21 free fermions in a polyomino of 13 squares

· A B · ·
· C D · ·
E F G H I
J K L · ·
M · · · ·

A to M are unit squares. Spinless fermions fill the lowest 21 levels λₙ of the continuum −∇² in their union, which has hard walls. Bound each level and the total energy. How evenly do they spread?

Bounds are rounded outwards (lower ones down, upper ones up). Gaps and percentages come from the printed bounds.

With area 13, the Li–Yau bound on the sum is 2π×21²/13 ≥ 213.1. Cutting the region into rectangles, and freeing each side that isn't entirely wall, lowers every level. A rectangle's levels are π² times the sum of (half-waves/length)² along x and y:

piece | size | hard on | levels/π²
ABCD | 2×2 | left, right, top | (1/2)² + (1/4)² = 5/16; (1/2)² + (3/4)² = 13/16; 1 + (1/4)² = 17/16; 1 + (3/4)² = 25/16; (1/2)² + (5/4)² = 29/16; (3/2)² + (1/4)² = 37/16; too high: 1 + (5/4)² = 41/16
EJM | 1×3 | left, bottom, top | (1/2)² + (1/3)² = 13/36; (1/2)² + (2/3)² = 25/36; (1/2)² + 1 = 5/4; (1/2)² + (4/3)² = 73/36; too high: (3/2)² + (1/3)² = 85/36
FGKL | 2×2 | bottom | 0 + (1/4)² = 1/16; (1/2)² + (1/4)² = 5/16; 0 + (3/4)² = 9/16; (1/2)² + (3/4)² = 13/16; 1 + (1/4)² = 17/16; 0 + (5/4)² = 25/16; 1 + (3/4)² = 25/16; (1/2)² + (5/4)² = 29/16; (3/2)² + (1/4)² = 37/16; too high: 1 + (5/4)² = 41/16
HI | 2×1 | right, bottom, top | (1/4)² + 1 = 17/16; (3/4)² + 1 = 25/16; too high: (5/4)² + 1 = 41/16

Hard partitions raise every level:

piece | size | levels/π²
ABCDFGKL | 2×4 | (1/2)² + (1/4)² = 5/16; (1/2)² + (1/2)² = 1/2; (1/2)² + (3/4)² = 13/16; 1 + (1/4)² = 17/16; (1/2)² + 1 = 5/4; 1 + (1/2)² = 5/4; 1 + (3/4)² = 25/16; (1/2)² + (5/4)² = 29/16; 1 + 1 = 2; (3/2)² + (1/4)² = 37/16; (1/2)² + (3/2)² = 5/2; (3/2)² + (1/2)² = 5/2; 1 + (5/4)² = 41/16; (3/2)² + (3/4)² = 45/16; 1 + (3/2)² = 13/4; (3/2)² + 1 = 13/4; too high: (1/2)² + (7/4)² = 53/16
EJM | 1×3 | 1 + (1/3)² = 10/9; 1 + (2/3)² = 13/9; 1 + 1 = 2; 1 + (4/3)² = 25/9; too high: 1 + (5/3)² = 34/9
HI | 2×1 | (1/2)² + 1 = 5/4; 1 + 1 = 2; (3/2)² + 1 = 13/4; too high: (1/2)² + 2² = 17/4

Crouzeix–Raviart levels μₙ on triangles of diameter at most h give 1/λₙ ≤ 1/μₙ + (0.1893h)² (Liu). This proves λ₂₅ ≥ 32, which lets the Lehmann–Goerisch method turn 24 piecewise polynomial Ritz functions into lower bounds. Level by level, there are four lower bounds and two upper ones:

n | ≥ cut | ≥ enclosing 5×5 box | ≥ Liu | ≥ Lehmann | ≤ Ritz | ≤ partitioned
1 | 0.61 | 0.78 | 2.37 | 2.39029 | 2.39031 | 3.09
2 | 3.08 | 1.97 | 4.18 | 4.19722 | 4.19723 | 4.94
3 | 3.08 | 1.97 | 5.77 | 5.80682 | 5.80684 | 8.02
4 | 3.56 | 3.15 | 7.75 | 7.79473 | 7.79475 | 10.49
5 | 5.55 | 3.94 | 8.93 | 9.01693 | 9.01697 | 10.97
6 | 6.85 | 3.94 | 10.60 | 10.68170 | 10.68173 | 12.34
7 | 8.01 | 5.13 | 11.50 | 11.56922 | 11.56923 | 12.34
8 | 8.01 | 5.13 | 12.09 | 12.15178 | 12.15180 | 12.34
9 | 10.48 | 6.71 | 12.70 | 12.78074 | 12.78076 | 14.26
10 | 10.48 | 6.71 | 13.78 | 13.87001 | 13.87004 | 15.43
11 | 10.48 | 7.10 | 15.82 | 15.95046 | 15.95050 | 17.89
12 | 12.33 | 7.89 | 16.58 | 16.69206 | 16.69209 | 19.74
13 | 15.42 | 7.89 | 17.56 | 17.71219 | 17.71223 | 19.74
14 | 15.42 | 9.86 | 19.38 | 19.56093 | 19.56097 | 19.74
15 | 15.42 | 9.86 | 19.60 | 19.73920 | 19.73921 | 22.83
16 | 15.42 | 10.26 | 21.96 | 22.20215 | 22.20225 | 24.68
17 | 17.88 | 10.26 | 22.98 | 23.24644 | 23.24659 | 24.68
18 | 17.88 | 11.44 | 24.10 | 24.35585 | 24.35599 | 25.30
19 | 20.01 | 11.44 | 24.33 | 24.60386 | 24.60408 | 27.42
20 | 22.82 | 12.63 | 24.85 | 25.11275 | 25.11301 | 27.76
21 | 22.82 | 13.42 | 27.14 | 27.47473 | 27.47540 | 32.08

Below, bracketing sums the cut and partitioned columns, and the finer Liu row and the last row sum theirs. The other rows are separate runs. Rows with a polynomial degree use Lehmann–Goerisch and Ritz, on meshes that are plain or graded towards the re-entrant corners. Liu's totals are compared with the last upper bound.

method | size | total ≥ | total ≤ | gap/upper | time
bracketing | 4 and 3 pieces | 245 | 367 | 33% | –
Liu, h = 0.35 | 584 edges | 289.7 | – | 11% | 60 ms
Liu, h = 0.088 | 9824 edges | 323.9 | – | 0.92% | 1.7 s
degree 2 | 169 functions | no bound, as Ritz value 24 is 33.31 | 340.2 | – | 20 ms
degree 3 | 409 functions | 323.7 | 327.8 | 1.3% | 60 ms
degree 3, graded | 817 functions | 325.7 | 327.3 | 0.49% | 0.1 s
degree 5, graded | 3521 functions | 326.9100 | 326.9120 | 0.00061% | 0.4 s

A uniform gas would have 1.62 particles per unit area. The trial determinant has these densities, uncertified:

   · 1.46 1.47    ·    ·
   · 1.88 1.84    ·    ·
1.45 2.21 2.14 1.40 1.12
1.74 1.76 1.42    ·    ·
1.11    ·    ·    ·    ·